Extinction rate of a population with splitting and erosion

Each site of an infinite chain is empty (0) or holds a particle (1). Strings of adjacent sites change as follows:
1 → 0 at rate 1
010 → 101 at rate 1.5
10 → 00 and 01 → 00 at rate 1.5 each
Bound the gap α above the empty state: the supremum of the rates at which the mean particle number decays exponentially from every finite start.

Bounds are rounded outwards (lower ones down, upper ones up). Percentages come from the printed bounds.

Let [w] count the occurrences of a pattern w, with * for any site, and let a prime denote the expected rate of change. Empty sites can be eliminated, as in [10] = [1] − [11]. Then
[1]′ = −2.5[1] + 1.5[111]
[11]′ = −5[11] + 3[1*1] − 1.5[1*11] − 1.5[11*1] + 3[1111]
[1*1]′ = 1.5[1] − 3[11] − 11[1*1] + 7.5[111] + 3[1**1] + 1.5[1*11] + 1.5[11*1] − 3[1111] − 1.5[1**11] + 1.5[1*111] − 1.5[11**1] + 1.5[111*1]
[111]′ = −6[111] + 1.5[1*11] + 1.5[11*1] − 3[11*11] + 3[11111]

Lower bounds. These equations need not close. It is enough to find a combination F, at least a multiple of the particle number, with F′ ≤ −γF in every finite configuration; then α ≥ γ.
- F = [1] has F′ = −2.5[1] + 1.5[111]. On the configurations 1, 11, 101, 111, 1001, 1011, 1101, 1111, −F′/F is 2.50, 2.50, 2.50, 2.00, 2.50, 2.50, 2.50, 1.75. In general −F′ − F = 1.5[01] + 1.5[011] ≥ 0, so α ≥ 1.
- F = 5[1] + 2[11] has F′ = −12.5[1] − 10[11] + 6[1*1] + 7.5[111] − 3[1*11] − 3[11*1] + 6[1111]. On the configurations 1, 11, 101, 111, 1001, 1011, 1101, 1111, −F′/F is 2.50, 2.92, 1.90, 2.32, 2.50, 2.62, 2.62, 2.04. In general −F′ − 1.28F = 0.04[1] + 0.06[01] + 19.5[011] + 3[0010] + 3[0100] ≥ 0, so α ≥ 1.28.
- F = 8[1] + 4[11] + [1*1] + 7[111] = 8[1] + 4[11] + [101] + 8[111] has F′ = −18.5[1] − 23[11] + [1*1] − 22.5[111] + 3[1**1] + 6[1*11] + 6[11*1] + 9[1111] − 1.5[1**11] + 1.5[1*111] − 1.5[11**1] − 21[11*11] + 1.5[111*1] + 21[11111]. On the configurations 1, 11, 101, 111, 1001, 1011, 1101, 1111, −F′/F is 2.31, 3.00, 2.12, 3.08, 2.13, 2.36, 2.36, 2.70. In general −F′ − 1.93F = 0.4[11] + 0.06[001] + 0.2[011] + 10.37[0011] + 24[0111] + 10.37[1100] + 1.5[00010] + 1.5[01000] + 0.13[01010] + 23.87[11011] ≥ 0, so α ≥ 1.93.

Upper bounds. Ending the process once its particles span more than 3 sites only speeds the decay. The shapes 1, 11, 101, 111 then have the generator G = [[−5.5,0,1.5,0], [5,−5,0,0], [8,0,−11,0], [0,5,1,−6]]. The vector f = (9, 37, 10, 90) has −Gf = (34.5, 140, 38, 345) ≤ 3.84f, so α ≤ 3.84. Widths 2, 4, 6, 9, 12 with f optimized give 5.00, 2.86, 2.514, 2.4681, 2.46547 (the last in 3 s).

An F with F′ ≥ −γF likewise gives α ≤ γ. Linear programs over the patterns up to each length, verified in integers, give:
length | α ≥ | α ≤ | seconds
1 | 1.00 | 2.500 | 0.2
2 | 1.28 | 2.500 | 0.2
3 | 1.94 | 2.500 | 0.2
4 | 2.32 | 2.500 | 0.2
5 | 2.439 | 2.477 | 0.4
6 | 2.4604 | 2.4686 | 0.7
8 | 2.46507 | 2.46541 | 16

So 2.46507 ≤ α ≤ 2.46541, a width of 0.014% of the upper bound. Counts of single sites reach 41% of the upper bound.